20 strictly correlated dipoles in a dome-shaped dot

In the continuous plane, 20 dipoles have a density ρ ∝ (1 − r²/4) for r < 2. Pairs at distance d repel with w = 1/d³. V is the least mean repulsion of any plan, a joint distribution of the 20 positions with density ρ.

Bounds on V are rounded outwards (lower ones down, upper ones up), and percentages come from the printed numbers unless stated otherwise.

A first bound uses only ∫r²ρ = 20·(4/3) = 80/3. As Σ_{i<j} d² = 20Σ|r_i|² − |Σr_i|², the mean d² of the 190 pairs is at most (2/19)·(80/3) ≈ 2.81, and since w is falling and convex in d², V is at least 190 times w at that d²: V ≥ 40.

Upper bounds. The mean number N(r) within r is 1, 2, … at r = 0.318, 0.453, 0.559, 0.650, 0.732, 0.808, 0.880, 0.950, 1.02, 1.08, 1.15, 1.21, 1.28, 1.35, 1.41, 1.49, 1.57, 1.65, 1.76. Cut ρ into 2000 thin annuli of equal weight, deal them into 100 equally likely configurations, optimize each one's angles and rotate it at random. Placing dipoles at N(r) = t, 1 + t, 2 + t, … for 0 < t < 1 gives V ≤ 178.61, the zigzag t, 2 − t, 2 + t, 4 − t, 4 + t, … gives 176.90, and annealing the deal gives 175.41 (10 s).

Lower bounds. Suppose w ≥ g = u(r) + u(r′) + Σ_{l≤L} K_l(r, r′) cos lθ at all radii and mutual angles θ, where each kernel K_l is positive semidefinite. Summed over all pairs and self-pairs, its term is a sum of squared multipole moments, which average at least those of ρ (zero for l > 0). So V ≥ 19∫ρu + ½∬ρρK₀ − ½Σ∫ρK_l(r, r). A semidefinite program finds g in 20 radial splines, and interval arithmetic checks it everywhere, lowering it slightly where needed. Gaps to the best plan are relative to its repulsion:
L | unknowns | V ≥ | gap | time | g at r = r′ = 1.1
0 | 210 | 41.79 | 76% | 4 s | 0.094
1 | 420 | 84.23 | 52% | 6 s | 0.262 + 0.319 cos θ
2 | 630 | 117.15 | 33% | 6 s | 0.514 + 0.816 cos θ + 0.396 cos 2θ
3 | 840 | 140.82 | 20% | 8 s | 0.830 + 1.400 cos θ + 0.901 cos 2θ + 0.393 cos 3θ
4 | 1050 | 156.18 | 11% | 8 s | 1.168 + 1.994 cos θ + 1.402 cos 2θ + 0.811 cos 3θ + 0.329 cos 4θ
6 | 1470 | 170.46 | 2.8% | 11 s | 1.799 + 3.114 cos θ + 2.347 cos 2θ + 1.605 cos 3θ + 0.968 cos 4θ + 0.481 cos 5θ + 0.180 cos 6θ
8 | 1890 | 173.81 | 0.91% | 15 s | 2.152 + 3.727 cos θ + 2.891 cos 2θ + 2.057 cos 3θ + 1.344 cos 4θ + 0.795 cos 5θ + 0.413 cos 6θ + 0.174 cos 7θ + 0.047 cos 8θ
12 | 2730 | 174.10 | 0.75% | 29 s | 2.195 + 3.798 cos θ + 2.953 cos 2θ + 2.115 cos 3θ + 1.397 cos 4θ + 0.842 cos 5θ + 0.453 cos 6θ + 0.207 cos 7θ + 0.074 cos 8θ + 0.017 cos 9θ + 0.002 cos 10θ + 0.001 cos 11θ + 0.001 cos 12θ

So 174.10 ≤ V ≤ 175.41. What follows is uncertified. In the best plan, multipole fluctuations account for 3% of the unrounded gap (l = 0), 6% (l = 1), 5% (l = 2), 4% (l = 3), 4% (l = 4), 5% (l = 5) and 2% (l = 6). The rest is any other l, w − g on the plan's pairs, and discretization.

The bound's derivative approximates the Kantorovich potential v = δV/δρ; a trap −v would balance the repulsion. The last three columns are averages over the best plan, for a dipole at r and for the count within r:
r | N(r) | ρ | v − v(1.9) | outward force | distance to nearest neighbour | count's variance
0.14 | 0.20 | 3.2 | 38.7 | 2.3 | 0.58 | 0.2
0.25 | 0.62 | 3.1 | 37.9 | 8.1 | 0.59 | 0.2
0.53 | 2.71 | 3.0 | 33.8 | 19 | 0.61 | 0.3
0.71 | 4.72 | 2.8 | 29.7 | 27 | 0.59 | 0.8
0.87 | 6.85 | 2.6 | 25.3 | 30 | 0.61 | 0.3
1 | 8.75 | 2.4 | 21.4 | 31 | 0.64 | 0.3
1.2 | 11.81 | 2.0 | 15.0 | 32 | 0.66 | 0.3
1.3 | 13.33 | 1.8 | 11.9 | 30 | 0.69 | 0.7
1.4 | 14.80 | 1.6 | 9.06 | 27 | 0.70 | 1.1
1.6 | 17.41 | 1.1 | 4.45 | 19 | 0.78 | 0.6
1.8 | 19.28 | 0.60 | 1.21 | 13 | 0.85 | 0.7
1.9 | 19.81 | 0.31 | 0 | 11 | 0.88 | 0.2

How closely the rounded series for g follow w at r = r′ = 1.1 (rounded and not yet lowered, they can slightly exceed it):
θ | w | L = 1 | L = 2 | L = 4 | L = 12
15° | 42.232 | 0.570 | 1.645 | 5.046 | 10.727
30° | 5.417 | 0.538 | 1.419 | 3.431 | 4.867
45° | 1.676 | 0.488 | 1.091 | 1.676 | 1.623
60° | 0.751 | 0.422 | 0.724 | 0.489 | 0.728
75° | 0.416 | 0.345 | 0.382 | 0.061 | 0.412
90° | 0.266 | 0.262 | 0.118 | 0.095 | 0.259
105° | 0.188 | 0.179 | −0.040 | 0.176 | 0.187
120° | 0.145 | 0.103 | −0.092 | 0.117 | 0.144
150° | 0.104 | −0.014 | 0.005 | −0.022 | 0.103
180° | 0.094 | −0.057 | 0.094 | 0.094 | 0.095

Each program's dual is a relaxed pair distribution. In any plan 20 + 2⟨Σ_{i<j} cos lθ⟩ is a mean square, but these distributions need to keep it nonnegative only for l ≤ L:
l | L = 1 | L = 2 | L = 4 | L = 12 | plan
1 | 0.1 | 0.1 | 0.1 | 0.03 | 0.1
2 | −352 | 0.4 | 1.4 | 0.9 | 1.0
3 | 74 | −337 | 0.5 | 3 | 2.8
4 | 376 | 92 | 5 | 1.7 | 1.5
5 | −68 | 49 | −287 | 1.1 | 1.5
6 | −309 | 333 | 108 | 15 | 15